Cluster expansion of a lattice gas on the lattice of corner-sharing octahedra: how to share the energy among clusters

The infinite lattice of corner-sharing octahedra consists of the integer points (x, y, z) with exactly one odd coordinate, with metric R² = x² + y² + z². Each site has an occupation n = 0 or 1, and H = Σ V nᵢnⱼ + Σ W nᵢnⱼnₖ + Σ Y nᵢnⱼnₖnₗ − Σ μ nᵢ, counting each pair once, with couplings labelled by symmetry class. W acts on every image of the equilateral triangle (1,0,0), (0,1,0), (0,0,1) (8/3 per site). Y acts on every image of the tetrahedron (−1,0,0), (1,0,0), (0,1,0), (0,0,1) (4 per site).

class | R² | example | pairs per site
1 | 2 | (1,0,0) to (0,1,0) | 4
2 | 4 | (0,1,0) to (2,1,0), ends share 2 class-1 neighbours | 2

Bound the ground-state energy per site, E₀, for (V₁, V₂, W, Y, μ) = (3, −1, −1, 1, 17), (4, −1, −1, 1, 31) and (3, 2, −1, 1, 16).

Lower bounds given as decimals are rounded down. Gaps come from the printed bounds.

With spatial averages θ = ⟨n⟩, P = ⟨nᵢnⱼ⟩, T = ⟨nᵢnⱼnₖ⟩ and U = ⟨nᵢnⱼnₖnₗ⟩, the energy per site is E = 4V₁P₁ + 2V₂P₂ + (8/3)WT + 4YU − μθ. If a cluster's energy ε averages to E over its symmetry images, then E₀ ≥ min ε. Equal shares divide each coefficient by the number of such terms in the cluster. Optimized shares, from a linear program, move weight between terms that are congruent under the lattice's symmetries. Consistent marginals also allow differences of congruent products that are not in H, which average to zero too. Every bound is checked exactly on all states. The clusters need not be nested, and a site's letter also stands for its value.

sites | cluster | terms in θ, P₁, P₂, T, U | states up to symmetry
6 | a (0,0,−1), b (1,0,0), c (0,1,0), d (2,1,0), e (1,2,0), f (0,0,1) | 6, 8, 2, 2, 1 | 30
8 | a (0,0,−1), b (0,−1,0), c (−1,0,0), d (1,0,0), e (0,1,0), f (2,1,0), g (1,2,0), k (0,0,1) | 8, 15, 2, 8, 12 | 108
11 | a (0,0,−1), b (2,0,−1), c (0,−1,0), d (2,−1,0), e (−1,0,0), f (1,0,0), g (3,0,0), k (0,1,0), l (2,1,0), m (0,0,1), o (2,0,1) | 11, 24, 4, 16, 24 | 246
12 | a (0,0,−1), b (2,0,−1), c (0,−1,0), d (2,−1,0), e (−1,0,0), f (1,0,0), g (3,0,0), k (0,1,0), l (2,1,0), m (1,2,0), o (0,0,1), p (2,0,1) | 12, 26, 5, 16, 24 | 1344

The 6-site cluster can be checked by hand. The table below lists its states up to symmetry, with their sums of the terms in θ, P₁, P₂, T, U, and their energies.
For (3, −1, −1, 1, 17), equal shares for (θ, P₁, P₂, T, U) are (−17/6, 3/2, −1, −4/3, 4), which gives ε₁ ≥ −59/6. Adding (5/12)(a + f) − (5/12)(b + c) + (1/12)de − (1/12)bc, which averages to 0, gives ε₁′ ≥ −107/12.
For (4, −1, −1, 1, 31), equal shares are (−31/6, 2, −1, −4/3, 4), which gives ε₂ ≥ −113/6. Adding (1/4)(a + f) − (1/4)(b + c) + (7/6)de − (7/6)bc, which averages to 0, gives ε₂′ ≥ −209/12.
For (3, 2, −1, 1, 16), equal shares are (−8/3, 3/2, 2, −4/3, 4), which gives ε₃ ≥ −55/6. Adding (32/15)(a + f) − (4/3)(d + e) − (4/5)(b + c) + (21/10)de − (29/30)(ab + ac + bf + cf) + (1/2)(bd + ce) + (23/30)bc, which averages to 0, gives ε₃′ ≥ −82/15.

abcdef | sums of its terms | 6ε₁ | 12ε₁′ | 6ε₂ | 12ε₂′ | 6ε₃ | 15ε₃′
000000 | 0, 0, 0, 0, 0 | 0 | 0 | 0 | 0 | 0 | 0
000001 | 1, 0, 0, 0, 0 | −17 | −29 | −31 | −59 | −16 | −8
000010 | 1, 0, 0, 0, 0 | −17 | −34 | −31 | −62 | −16 | −60
000011 | 2, 0, 0, 0, 0 | −34 | −63 | −62 | −121 | −32 | −68
000110 | 2, 1, 0, 0, 0 | −25 | −49 | −50 | −86 | −23 | −66
000111 | 3, 1, 0, 0, 0 | −42 | −78 | −81 | −145 | −39 | −74
001000 | 1, 0, 0, 0, 0 | −17 | −39 | −31 | −65 | −16 | −52
001001 | 2, 1, 0, 0, 0 | −25 | −50 | −50 | −100 | −23 | −52
001010 | 2, 1, 0, 0, 0 | −25 | −55 | −50 | −103 | −23 | −82
001011 | 3, 2, 0, 0, 0 | −33 | −66 | −69 | −138 | −30 | −82
001100 | 2, 0, 1, 0, 0 | −40 | −85 | −68 | −139 | −20 | −82
001101 | 3, 1, 1, 0, 0 | −48 | −96 | −87 | −174 | −27 | −82
001110 | 3, 2, 1, 0, 0 | −39 | −82 | −75 | −139 | −18 | −58
001111 | 4, 3, 1, 0, 0 | −47 | −93 | −94 | −174 | −25 | −58
011000 | 2, 1, 0, 0, 0 | −25 | −61 | −50 | −120 | −23 | −70
011001 | 3, 3, 0, 1, 0 | −32 | −70 | −65 | −147 | −29 | −82
011010 | 3, 2, 1, 0, 0 | −39 | −89 | −75 | −170 | −18 | −70
011011 | 4, 4, 1, 1, 0 | −46 | −98 | −90 | −197 | −24 | −82
011110 | 4, 4, 2, 0, 0 | −44 | −98 | −88 | −182 | −4 | −16
011111 | 5, 6, 2, 1, 0 | −51 | −107 | −103 | −209 | −10 | −28
100001 | 2, 0, 0, 0, 0 | −34 | −58 | −62 | −118 | −32 | −16
100011 | 3, 0, 0, 0, 0 | −51 | −92 | −93 | −180 | −48 | −76
100111 | 4, 1, 0, 0, 0 | −59 | −107 | −112 | −204 | −55 | −82
101001 | 3, 2, 0, 0, 0 | −33 | −61 | −69 | −135 | −30 | −52
101011 | 4, 3, 0, 0, 0 | −41 | −77 | −88 | −173 | −37 | −82
101101 | 4, 2, 1, 0, 0 | −56 | −107 | −106 | −209 | −34 | −82
101111 | 5, 4, 1, 0, 0 | −55 | −104 | −113 | −209 | −32 | −58
111001 | 4, 5, 0, 2, 1 | −15 | −31 | −56 | −126 | −11 | −34
111011 | 5, 6, 1, 2, 1 | −29 | −59 | −81 | −176 | −6 | −34
111111 | 6, 8, 2, 2, 1 | −34 | −68 | −94 | −188 | 8 | 20

For (3, −1, −1, 1, 17), take vacancies only where z ≡ 1 mod 2 (3-site cell, space group P4/mmm). Its moments (θ, P₁, P₂, T, U) are (2/3, 1/3, 2/3, 0, 0), so E₀ ≤ −26/3. The table gives a lowest state of each cluster under equal shares, and its lower bounds. Gaps, in brackets, are relative to the ordering energy (a uniformly random configuration’s energy minus this one’s), −73/12 + 26/3 = 31/12. Consistent marginals gain nothing over optimized shares on these clusters.

sites | lowest state | equal | optimized
6 | 100111 | −59/6 (45%) | −107/12 (9.7%)
8 | 01111110 | −183/20 (19%) | −26/3
11 | 11110001111 | −114/11 (66%) | −26/3
12 | 111100011111 | −9.735 (41%) | −26/3

So E₀ = −26/3. On 6 sites equal shares pick 100111, which, averaged over the cluster's symmetries, gives ⟨b⟩ = 0 but ⟨a⟩ = 1, although these are congruent.

For (4, −1, −1, 1, 31), take vacancies only where z ≡ 1 mod 4 (6-site cell, space group P4/mmm). Its moments are (5/6, 2/3, 5/6, 1/2, 1/3), so E₀ ≤ −101/6. Gaps, in brackets, are relative to the ordering energy, −145/12 + 101/6 = 19/4. Consistent marginals gain nothing over optimized shares on these clusters.

sites | lowest state | equal | optimized
6 | 101111 | −113/6 (42%) | −209/12 (12%)
8 | 10110111 | −357/20 (21%) | −101/6
11 | 11111011111 | −644/33 (56%) | −101/6
12 | 111110111111 | −18.940 (44%) | −101/6

So E₀ = −101/6. On 6 sites equal shares pick 101111, which gives ⟨bc⟩ = 0 but ⟨de⟩ = 1.

For (3, 2, −1, 1, 16), take particles only where x − y + z ≡ 1 mod 4 (6-site cell, space group R-3m). Its moments are (1/2, 1/4, 0, 1/8, 0), so E₀ ≤ −16/3. Gaps, in brackets, are relative to the ordering energy, −49/12 + 16/3 = 5/4. Consistent marginals gain nothing over optimized shares on these clusters.

sites | lowest state | equal | optimized
6 | 100111 | −55/6 (307%) | −82/15 (11%)
8 | 10100111 | −38/5 (181%) | −16/3
11 | 01101011001 | −74/11 (112%) | −16/3
12 | 011010110101 | −274/39 (135%) | −16/3

So E₀ = −16/3. On 6 sites equal shares pick 100111, which gives ⟨ab⟩ = 0 but ⟨de⟩ = 1.

The linear programs for the two largest clusters took 0.1 s on 11 sites and 1 s on 12 sites.